Intermediate Hamiltonians for a rounded exponential well

In the continuum in three dimensions, H = −∇² + V(r) (ħ = 1, mass ½), with V(r) = −4(1 + r)e^(−r). Bound the lowest level E with ℓ = 0 and with ℓ = 1, by splitting off a solvable Coulomb Hamiltonian H₀ and projecting the rest on N functions. Errors, in brackets, are relative to the binding energy.

Bounds are rounded outwards (lower ones down, upper ones up), and the Sturmians' κ and Z in the safe direction. Errors come from the printed numbers.

Write H = H₀ + W with W > 0. By Cauchy–Schwarz, W ≥ Σ|i⟩(B⁻¹)ᵢⱼ⟨j| for any N functions, where Bᵢⱼ = ⟨i|1/W|j⟩. Bazley takes H₀'s lowest eigenstates, so the levels are bounded below by those of an N×N matrix, but capped at the first level of H₀ that is left out. Ritz's upper bound uses ⟨i|W|j⟩ in place of B⁻¹. Integrals and eigenvalues are enclosed in interval arithmetic, and errors are measured from the middle of a validated node count's interval. The tables give that matrix's lowest eigenvalue, the cap, and the resulting bounds.

For ℓ = 0, −1.47983220 < E < −1.47983219, and the next level is between −0.1056 and −0.1055. The base potential −3.6/r leaves W = 3.6/r − 4(1 + r)e^(−r). H₀'s levels begin −3.24, −0.81 and −0.36, and its first two reduced radial functions are r e^(−9r/5) and (1 − 9r/10)r e^(−9r/10). In the first, ⟨1/W⟩ ≈ 1.548548, whose inverse 0.645766 replaces ⟨W⟩ = 23172642/6996025 ≈ 3.31226. For N = 2, with normalized functions, B ≈ [[1.548548, −0.7958861], [−0.7958861, 2.669666]] and B⁻¹ ≈ [[0.762615, 0.227352], [0.227352, 0.442357]].
N | matrix's lowest | cap | lower | Ritz | lower, next level
1 | −2.594 | −0.81 | −2.60 (76%) | 0.08 (105%) | −0.810 (667%)
2 | −2.502 | −0.36 | −2.51 (70%) | −0.98 (34%) | −0.360 (241%)
3 | −2.478 | −0.2025 | −2.48 (68%) | −1.05 (29%) | −0.344 (226%)
4 | −2.469 | −0.1296 | −2.47 (67%) | −1.07 (28%) | −0.344 (226%)
6 | −2.461 | −81/1225 | −2.47 (67%) | −1.09 (26%) | −0.344 (226%)

The deeper base −17/r, tuned for N = 6, has the levels −72.25, −289/16 and −289/36. In its lowest state, ⟨1/W⟩ ≈ 0.010971025, whose inverse 91.1492 replaces ⟨W⟩ = 1229695/8748 ≈ 140.569. For N = 2, with normalized functions, B ≈ [[0.010971025, −0.0044368881], [−0.0044368881, 0.048788088]] and B⁻¹ ≈ [[94.62953, 8.605803], [8.605803, 21.27944]].
N | matrix's lowest | cap | lower | Ritz | lower, next level
1 | 18.90 | −289/16 | −18.1 (1120%) | 68.4 (4720%) | −18.1 (17000%)
2 | −0.080 | −289/36 | −8.03 (443%) | 1.13 (176%) | −8.03 (7510%)
3 | −1.47067 | −289/64 | −4.52 (205%) | −1.384 (6.5%) | −4.52 (4180%)
4 | −1.5062 | −2.89 | −2.89 (95%) | −1.463 (1.1%) | −2.89 (2640%)
6 | −1.5063 | −289/196 | −1.507 (1.8%) | −1.463 (1.1%) | −1.48 (1300%)
The cap sets the lower bound on E at N = 1, 2, 3 and 4.

Bound Coulomb states are not complete, but the Sturmians Sₙ, which are r e^(−κr) times Laguerre polynomials orthonormal in the weight 1/r, are. With a base −Z/r, they make H₀ + κ² diagonal, with entries 2κ(n + 1) − Z for n = 0, 1, …. Projecting W on Sₙ/r then proves E ≥ −κ² if that diagonal plus B⁻¹ is positive, and no omitted entry is negative. Any Z ≥ 3.4 keeps W positive, and Z is taken about as large as the omitted entries allow. The Ritz column uses its own κ, at which −κ² is its result. For N = 1, κ = 1.234 and Z = 4.9 give the entries −2.432 and 0.036, and B⁻¹ ≈ 2.434746 lifts the first to 0.0027. For N = 2, κ = 1.21732 and Z = 7.3 give the entries −4.86536, −2.43072 and 0.00392. Then B ≈ [[0.2017932, −0.02764292], [−0.02764292, 0.2071011]], and the sum [[0.182505, 0.673766], [0.673766, 2.48777]] has determinant 0.000070.
N | κ | Z | lower | Sturmian Ritz | time
1 | 1.234 | 4.9 | −1.523 (2.9%) | −1.27 (14%) | 40 ms
2 | 1.21732 | 7.3 | −1.4819 (0.14%) | −1.440 (2.7%) | 0.1 s
3 | 1.21682 | 9.7 | −1.48066 (0.056%) | −1.4779 (0.13%) | 0.2 s
4 | 1.216562 | 12.1 | −1.48003 (0.013%) | −1.4780 (0.12%) | 0.3 s
6 | 1.2164849 | 17 | −1.4798356 (0.00023%) | −1.479736 (0.0065%) | 0.5 s
From below, two Sturmians beat the best result with six bound states.

For ℓ = 1, −0.434317 < E < −0.434316. With the base −3.6/r, H₀'s levels begin −0.81, −0.36 and −0.2025, and its first two reduced radial functions are r²e^(−9r/10) and (1 − 3r/10)r²e^(−3r/5). In the first, ⟨1/W⟩ ≈ 3.40596, whose inverse 0.293603 replaces ⟨W⟩ = 18663777/47059600 ≈ 0.396599. For N = 2, with normalized functions, B ≈ [[3.405957, 0.6179516], [0.6179516, 2.495334]] and B⁻¹ ≈ [[0.307416, −0.0761293], [−0.0761293, 0.419601]].
N | matrix's lowest | cap | lower | Ritz
1 | −0.5164 | −0.36 | −0.517 (19%) | −0.413 (4.9%)
2 | −0.5127 | −0.2025 | −0.513 (18%) | −0.416 (4.2%)
3 | −0.5107 | −0.1296 | −0.511 (18%) | −0.417 (4.0%)
4 | −0.5097 | −0.09 | −0.510 (17%) | −0.418 (3.8%)
6 | −0.5088 | −81/1600 | −0.509 (17%) | −0.418 (3.8%)

The deeper base −10/r, tuned for N = 6, has the levels −6.25, −25/9 and −25/16. In its lowest state, ⟨1/W⟩ ≈ 0.1415054, whose inverse 7.06687 replaces ⟨W⟩ = 111425/11664 ≈ 9.55290. For N = 2, with normalized functions, B ≈ [[0.1415054, −0.05298193], [−0.05298193, 0.3329180]] and B⁻¹ ≈ [[7.51464, 1.19591], [1.19591, 3.19406]].
N | matrix's lowest | cap | lower | Ritz
1 | 0.817 | −25/9 | −2.78 (540%) | 3.31 (862%)
2 | −0.42845 | −25/16 | −1.57 (261%) | −0.416 (4.2%)
3 | −0.43684 | −1 | −1.000 (130%) | −0.4307 (0.83%)
4 | −0.43685 | −25/36 | −0.695 (60%) | −0.4308 (0.81%)
6 | −0.43685 | −25/64 | −0.4369 (0.59%) | −0.4309 (0.79%)
The cap sets the lower bound on E at N = 1, 2, 3 and 4.

With Sturmians, the entries are 2κ(n + 2) − Z. For N = 1, κ = 0.689 and Z = 4.13 give the entries −1.374 and 0.004, and B⁻¹ ≈ 1.37547 lifts the first to 0.0015. For N = 2, κ = 0.671 and Z = 5.3 give the entries −2.616, −1.274 and 0.068. Then B ≈ [[0.3661049, 0.08841574], [0.08841574, 0.2985753]], and the sum [[0.325845, −0.871155], [−0.871155, 2.33321]] has determinant 0.0014.
N | κ | Z | lower | Sturmian Ritz | time
1 | 0.689 | 4.13 | −0.475 (9.4%) | none found | 50 ms
2 | 0.671 | 5.3 | −0.451 (3.8%) | −0.407 (6.3%) | 0.1 s
3 | 0.664 | 6.6 | −0.4409 (1.5%) | −0.419 (3.5%) | 0.2 s
4 | 0.6608 | 7.9 | −0.4367 (0.55%) | −0.421 (3.1%) | 0.3 s
6 | 0.65916 | 10.5 | −0.43450 (0.042%) | −0.4317 (0.60%) | 0.5 s
From below, four Sturmians beat the best result with six bound states.